Sharing the kinetic energy among the terms of the potential −0.25/r + 0.25r^(3/2) + r²

In the continuum in three dimensions, H = −∇² + V(r) (ħ = 1, mass ½), with V(r) = −0.25/r + 0.25r^(3/2) + r². Bound the lowest level E for ℓ = 0, ℓ = 4 and ℓ = 6 by splitting H into three one-term problems. Errors, in brackets, are relative to the kinetic energy.

Bounds are rounded outwards (lower ones down, upper ones up), and the scaled levels ε are rounded down. Errors come from the printed numbers.

Give each term a share x of T = −∇². The lowest level of a sum is at least the sum of the lowest levels, which by scaling are 0.0625ε/x for −0.25/r, 0.25^(4/7) x^(3/7) ε for 0.25r^(3/2) and √x ε for r². Each ε is the level for coefficients of unit size. It depends on λ, where the centrifugal term is (λ² − ¼)/r². For −1/r, ε = −1/(1 + 2λ)². For r², ε = 2 + 2λ. Validated node counts bound ε from below in the other cases. The best shares make ⟨T⟩ equal in the pieces' own ground states. Next, λ²/r² can have its own shares y, so that a piece's kinetic part is proportional to x(−d²/dr² − 1/(4r²)) + yλ²/r², and its own λ is λ√(y/x). The best y make the pieces agree on ⟨1/r²⟩ too. Moments are uncertified, as is a piece's slack, which is its energy in the true state minus its lowest level. Errors are measured from the middle of the true level's interval.

For ℓ = 0, λ = 0.5, and the true level has 3.012028 < E < 3.012029, ⟨T⟩ ≈ 1.70 and ⟨1/r²⟩ ≈ 2.36. With ε = −0.25, 2.70809 and 3, equal shares give −0.047 + 0.766 + 1.732, or E ≥ 2.45 (33%), and ⟨T⟩ ≈ 0.141, 0.985 and 2.60. Shares 0.0958, 0.128 and 0.7762 give −0.1631 + 0.5082 + 2.6431, or E ≥ 2.988 (1.4%), with ⟨T⟩ ≈ 1.70, 1.70 and 1.70, and ⟨1/r²⟩ ≈ 3.41, 2.35 and 2.27. With both kinds of share:
term | x | y | own λ | ε | level | ⟨1/r²⟩ | share of slack
−0.25/r | 0.049 | 0.17 | 0.93131 | −0.122031 | −0.15565 | 2.38 | 91%
0.25r^(3/2) | 0.13 | 0.125 | 0.49029 | 2.6925 | 0.50861 | 2.38 | 1%
r² | 0.821 | 0.705 | 0.46333 | 2.92666 | 2.65182 | 2.38 | 8%
This sums to E ≥ 3.0047 (0.43%), so y removes 70% of the error. The radial function exp(−½(r/b)²) has ⟨H⟩ ≈ 1.5/b² − 0.282095/b + 0.319614b^(3/2) + 1.5b². At b = 0.941 that is 1.69399 − 0.29978 + 0.29175 + 1.32822, so E ≤ 3.0142 (0.13%). The radial function exp(−½(r/b)^1.9) has ⟨H⟩ ≈ 1.3713882/b² − 0.2726959/b + 0.341386b^(3/2) + 1.642822b². At b = 0.899 that is 1.696841 − 0.303332 + 0.290995 + 1.327730, so E ≤ 3.01224 (0.012%).

For ℓ = 4, λ = 4.5, and the true level has 11.745613 < E < 11.745614, ⟨T⟩ ≈ 5.86 and ⟨1/r²⟩ ≈ 0.237. With ε = −0.01, 8.45069 and 11, equal shares give −0.002 + 2.390 + 6.351, or E ≥ 8.73 (51%), and ⟨T⟩ ≈ 0.00562, 3.07 and 9.53. Shares 0.0103, 0.108 and 0.8817 give −0.06068 + 1.47439 + 10.32888, or E ≥ 11.7425 (0.053%), with ⟨T⟩ ≈ 5.89, 5.85 and 5.86, and ⟨1/r²⟩ ≈ 0.262, 0.239 and 0.237. With both kinds of share:
term | x | y | own λ | ε | level | ⟨1/r²⟩
−0.25/r | 0.003 | 0.0117 | 8.8868 | −0.00283731 | −0.059111 | 0.236
0.25r^(3/2) | 0.099 | 0.11 | 4.7434 | 8.77387 | 1.474738 | 0.237
r² | 0.898 | 0.8783 | 4.4504 | 10.9007 | 10.329815 | 0.237
This sums to E ≥ 11.74544 (0.0030%), so y removes 94% of the error. The radial function r⁴ exp(−½(r/b)²) has ⟨H⟩ ≈ 5.5/b² − 0.114629/b + 0.8829344b^(3/2) + 5.5b². At b = 0.969 that is 5.857538 − 0.118296 + 0.842198 + 5.164286, so E ≤ 11.74573 (0.0020%).

For ℓ = 6, λ = 6.5, and the true level has 15.9975956 < E < 15.9975957, ⟨T⟩ ≈ 7.94 and ⟨1/r²⟩ ≈ 0.163. With ε = −1/196, 11.0528 and 15, equal shares give −0.001 + 3.126 + 8.660, or E ≥ 11.78 (53%), and ⟨T⟩ ≈ 0.00287, 4.02 and 13.0. Shares 0.00634, 0.101 and 0.89266 give −0.05030 + 1.87378 + 14.17210, or E ≥ 15.9955 (0.026%), with ⟨T⟩ ≈ 7.93, 7.95 and 7.94, and ⟨1/r²⟩ ≈ 0.174, 0.164 and 0.163. With both kinds of share:
term | x | y | own λ | ε | level | ⟨1/r²⟩
−0.25/r | 0.0018 | 0.00692 | 12.745 | −0.00142514 | −0.0494840 | 0.163
0.25r^(3/2) | 0.092 | 0.103 | 6.8776 | 11.5321 | 1.8783788 | 0.163
r² | 0.9062 | 0.89008 | 6.4419 | 14.8838 | 14.1685646 | 0.163
This sums to E ≥ 15.99745 (0.0018%), so y removes 93% of the error. The radial function r⁶ exp(−½(r/b)²) has ⟨H⟩ ≈ 7.5/b² − 0.09619216/b + 1.119104b^(3/2) + 7.5b². At b = 0.972 that is 7.9383224 − 0.0989631 + 1.0724322 + 7.0858800, so E ≤ 15.997672 (0.00096%).